Casimir inequalities for the spin-(3/2, 2) Heisenberg zigzag ladder with unequal legs

Each cell n ∈ ℤ has spins aₙ and bₙ of lengths 3/2 and 2 (ħ = 1), and

H = Σₙ [2 (aₙ·bₙ + bₙ·aₙ₊₁) + 3 aₙ·aₙ₊₁ + bₙ·bₙ₊₁].

Bound the ground-state energy per cell, e, in exact rationals by adding angular momenta.

Bounds and percentage ranges are rounded outwards (lower ends down, upper ends up), but a fraction's decimal after ≈ is rounded to the nearest. The gap and percentages come from the printed bounds.

Averaged over n, let x = ⟨aₙ·bₙ + bₙ·aₙ₊₁⟩/2, y = ⟨aₙ·aₙ₊₁⟩ and z = ⟨bₙ·bₙ₊₁⟩, so that e = 4x + 3y + z. A block here is two groups of spins, with one coupling inside each and one between them. The pairs in a group of total length A add up to [A(A + 1) − Σs(s + 1)]/2, and groups of lengths A ≥ B have a scalar product in [−B(A + 1), AB]. A block's lowest level, averaged over its images under the lattice's symmetries, is a linear inequality on the means, and a linear program combines these.

Single bonds give x ≥ −9/2, y ≥ −15/4 and z ≥ −6, so e ≥ −18 − 45/4 − 6 = −141/4 = −35.25.

Blocks of three spins:
- With a₁ + a₂ of length 0, 1, 2 or 3, b₁·(a₁ + a₂) + 3 a₁·a₂ is at least 0 − 45/4 = −45/4, −3 − 33/4 = −45/4, −6 − 9/4 = −33/4 or −8 + 27/4 = −5/4, so 2x + 3y ≥ −45/4 (the last optimum had −81/4).
- (b₁ + a₂ + b₂)² ≥ 3/4 (spin ½ or more) puts its three pairs' sum at or above (3/4 − 2×6 − 15/4)/2, so 2x + z ≥ −15/2 (was −15).
Then e = (2x + 3y) + (2x + z) ≥ −45/4 − 15/2 = −75/4 = −18.75. An optimal point is x = −5/4, y = −35/12, z = −5.

Blocks of up to four spins:
- With b₁ + a₂ of length ½, 3/2, 5/2 or 7/2, 5 (a₁ + b₂)·(b₁ + a₂) + 9 b₁·a₂ is at least −45/4 − 81/2 = −207/4, −135/4 − 27 = −243/4, −225/4 − 9/2 = −243/4 or −315/4 + 27 = −207/4, so 19x + 5y + 5z ≥ −243/4 (was −190/3).
- a₂·(a₁ + a₃) ≥ −3/2×(3 + 1), so y ≥ −3.
Then e = (1/10)(2x + 3y) + (1/5)(19x + 5y + 5z) + (17/10)y ≥ −9/8 − 243/20 − 51/10 = −147/8 = −18.375. An optimal point is x = −9/8, y = −3, z = −39/8. Such blocks of five or six gain nothing in x, y and z alone.

Bring in the uncoupled p = ⟨aₙ·bₙ₊₁ + bₙ·aₙ₊₂⟩/2 and q = ⟨aₙ·aₙ₊₂⟩, which must cancel in the end:
- With a₁ + b₁ + b₂ + a₃ of length 0, 1, 2, 3, 4, 5, 6 or 7, 8 a₂·(a₁ + b₁ + b₂ + a₃) + 3 (a₁·b₁ + a₁·b₂ + a₁·a₃ + b₁·b₂ + b₁·a₃ + b₂·a₃) is at least −117/4, −185/4, −225/4, −237/4, −237/4, −225/4, −201/4 or −165/4, so 22x + 16y + 3z + 6p + 3q ≥ −237/4.
- Of the 20 choices of length for a₁ + a₃ and b₁ + b₂, −4 (a₁ + a₃)·(b₁ + b₂) + a₁·a₃ + 6 b₁·b₂ is least at (0, 0), (3, 1) and (3, 2), the first giving 0 − 15/4 − 36 = −159/4, so −8x + 6z − 8p + q ≥ −159/4.
- With a₁ + b₁ of length ½, 3/2, 5/2 or 7/2, −5 a₃·(a₁ + b₁) + 3 a₁·b₁ is at least −15/4 − 27/2 = −69/4, −45/4 − 9 = −81/4, −75/4 − 3/2 = −81/4 or −105/4 + 9 = −69/4, so 3x − 5p − 5q ≥ −81/4.
- b₂·(b₁ + b₃) ≥ −2×(4 + 1), so z ≥ −5.
Then e = (3/16)(22x + 16y + 3z + 6p + 3q) + (1/16)(−8x + 6z − 8p + q) + (1/8)(3x − 5p − 5q) + (1/16)z ≥ −711/64 − 159/64 − 81/32 − 5/16 = −263/16 = −16.4375. An optimal point is x = −5/4, y = −103/48, z = −5, p = 461/180, q = 133/180.

All two-group blocks of up to six among seven consecutive spins (ordered a₁, b₁, a₂, …), with 9 unknowns, give e ≥ −16.2687 from 7 inequalities, a separate certificate that is not printed. The uncoupled p and q were picked with hindsight, by trying subsets of the means in this program's certificate.

From above, take products of blocks in which two groups at full length are coupled to their least total spin. The projection theorem gives the moments, and a bond between blocks has their product. Periods of 1, 2, 3 and 4 cells were searched.
- Single spins, repeated every two cells: point a₁, b₂ up and b₁, a₂ down. Then x = (−2×3 + 2×3)/4 = 0, y = −9/4 and z = −4, so e ≤ −43/4 = −10.75.
- Pairs: nothing lower was found.
- Up to four spins, repeated every four cells: couple a₁ + b₁ + a₃ (spin 5) with a₂ to total spin 7/2, pointing up, so that, for example, ⟨b₁·a₂⟩ = −18/5, ⟨a₁·a₂⟩ = −27/10, ⟨bᶻ₁⟩ = 28/15, ⟨aᶻ₁⟩ = 7/5 and ⟨aᶻ₂⟩ = −7/6; couple b₂ + a₄ + b₄ (spin 11/2) with b₃ to total spin 7/2, pointing down, so that, for example, ⟨b₃·a₄⟩ = −39/11, ⟨b₂·b₃⟩ = −52/11, ⟨aᶻ₄⟩ = −91/66, ⟨bᶻ₂⟩ = −182/99 and ⟨bᶻ₃⟩ = 14/9. Then x = (2×3 + 637/297 + 98/45 − 18/5 − 2×1274/495 − 39/11)/8 = −133/540, y = (−2×27/10 − 2×637/330)/4 = −382/165 and z = (−2×5096/1485 − 2×52/11)/4 = −6058/1485, so e ≤ −1189/99 ≈ −12.0101.

Numerically, locally translation-invariant density matrices on 6 spins certify e ≥ −15.712 (4 s for the best cluster tried), and a matrix-product state of bond dimension 32 certifies e ≤ −14.834 (2 s). The gap between the rational bounds −16.2687 (from all two-group blocks) and −1189/99 is 4.26, about 29% of |e| ≈ 14.834. By the numerical bounds, the rational lower bound's own error is 13 to 34% of that gap.

The matrix-product state has x = −1.025, y = −2.291, z = −3.862, p = 1.957 and q = 0.857 (uncertified). Its excess over −263/16, which includes its own error, is the sum of each inequality's slack times its multiplier:

inequality | slack | multiplier | product
22x + 16y + 3z + 6p + 3q ≥ −237/4 | 2.771 | 3/16 | 0.520
−8x + 6z − 8p + q ≥ −159/4 | 9.979 | 1/16 | 0.624
3x − 5p − 5q ≥ −81/4 | 3.105 | 1/8 | 0.388
z ≥ −5 | 1.138 | 1/16 | 0.071

These products, from the rounded means, add up to 1.603.

With coupling J on the z bonds, e = 4x + 3y + Jz. Keep to coupled pairs. Other blocks then matter too:
- With a₁ + a₂ of length 0, 1, 2 or 3, 2 b₁·(a₁ + a₂) + 3 a₁·a₂ is at least 0 − 45/4 = −45/4, −6 − 33/4 = −57/4, −12 − 9/4 = −57/4 or −16 + 27/4 = −37/4, so 4x + 3y ≥ −57/4.

J | optimal x, y, z | e ≥
0 to 30/47 | −3/2, −11/4, −37/10 | −57/4 − (37/10)J
30/47 to 20/19 | −9/8, −3, −39/8 | −27/2 − (39/8)J
20/19 to 12 | −83/76, −3, −5 | −254/19 − 5J